The least kinetic energy at given moments

A state of a particle in two dimensions has ⟨r²⟩ = 41/34, ⟨r⁴⟩ = 37/17, ⟨r⁶⟩ = 87/17, ⟨r⁸⟩ = 501/34 and ⟨r¹⁰⟩ = 3405/68. Bound the least possible value T of ‖∇ψ‖² for such a state, with ‖ψ‖ = 1.

Bounds are rounded outwards (lower ones down, upper ones up). Gaps and percentages come from the rounded numbers as printed.

Every real W(r) gives T ≥ ⟨div W − W²⟩, where div W = W′ + W/r. For W = ΣaᵢWᵢ that is a·b − a·Ma, with bᵢ = ⟨div Wᵢ⟩ and Mᵢⱼ = ⟨WᵢWⱼ⟩, and it is largest at Ma = b/2.

Take W₁ = r:
  b₁ = 2
  M₁₁ = ⟨r²⟩ = 41/34
The best field is W = 34r/41, so T ≥ ((34/41)·2)/2 = 34/41 > 0.829.

Add W₂ = r³:
  b₂ = ⟨4r²⟩ = 82/17
  M₁₂ = ⟨r⁴⟩ = 37/17
  M₂₂ = ⟨r⁶⟩ = 87/17
The best field is W = 423r³/829 − 76r/829, so T ≥ (−(76/829)·2 + (423/829)·(82/17))/2 = 16051/14093 > 1.138.

Add W₃ = r⁵:
  b₃ = ⟨6r⁴⟩ = 222/17
  M₁₃ = ⟨r⁶⟩ = 87/17
  M₂₃ = ⟨r⁸⟩ = 501/34
  M₃₃ = ⟨r¹⁰⟩ = 3405/68
The best field is W = −4887r⁵/27572 + 73323r³/55144 − 22565r/27572, so T ≥ (−(22565/27572)·2 + (73323/55144)·(82/17) − (4887/27572)·(222/17))/2 > 1.231.

The given moments are those of ψ = (1 + 3r²)φ with φ = e^(−r²), as follows from ⟨rⁿ⁺²⟩/⟨rⁿ⟩ = (n + 2)/4 under φ². In those averages
  norm = ⟨9r⁴ + 6r² + 1⟩ = 9/2 + 3 + 1 = 17/2
  kinetic = ⟨36r⁶ − 48r⁴ + 16r²⟩ = 27 − 24 + 8 = 11
so T ≤ 11/(17/2) = 22/17 < 1.295.

So 1.231 ≤ T ≤ 1.295, a gap of 4.9% of the upper bound. The successive lower bounds 0.829, 1.138 and 1.231 reach 64%, 88% and 95.1% of it.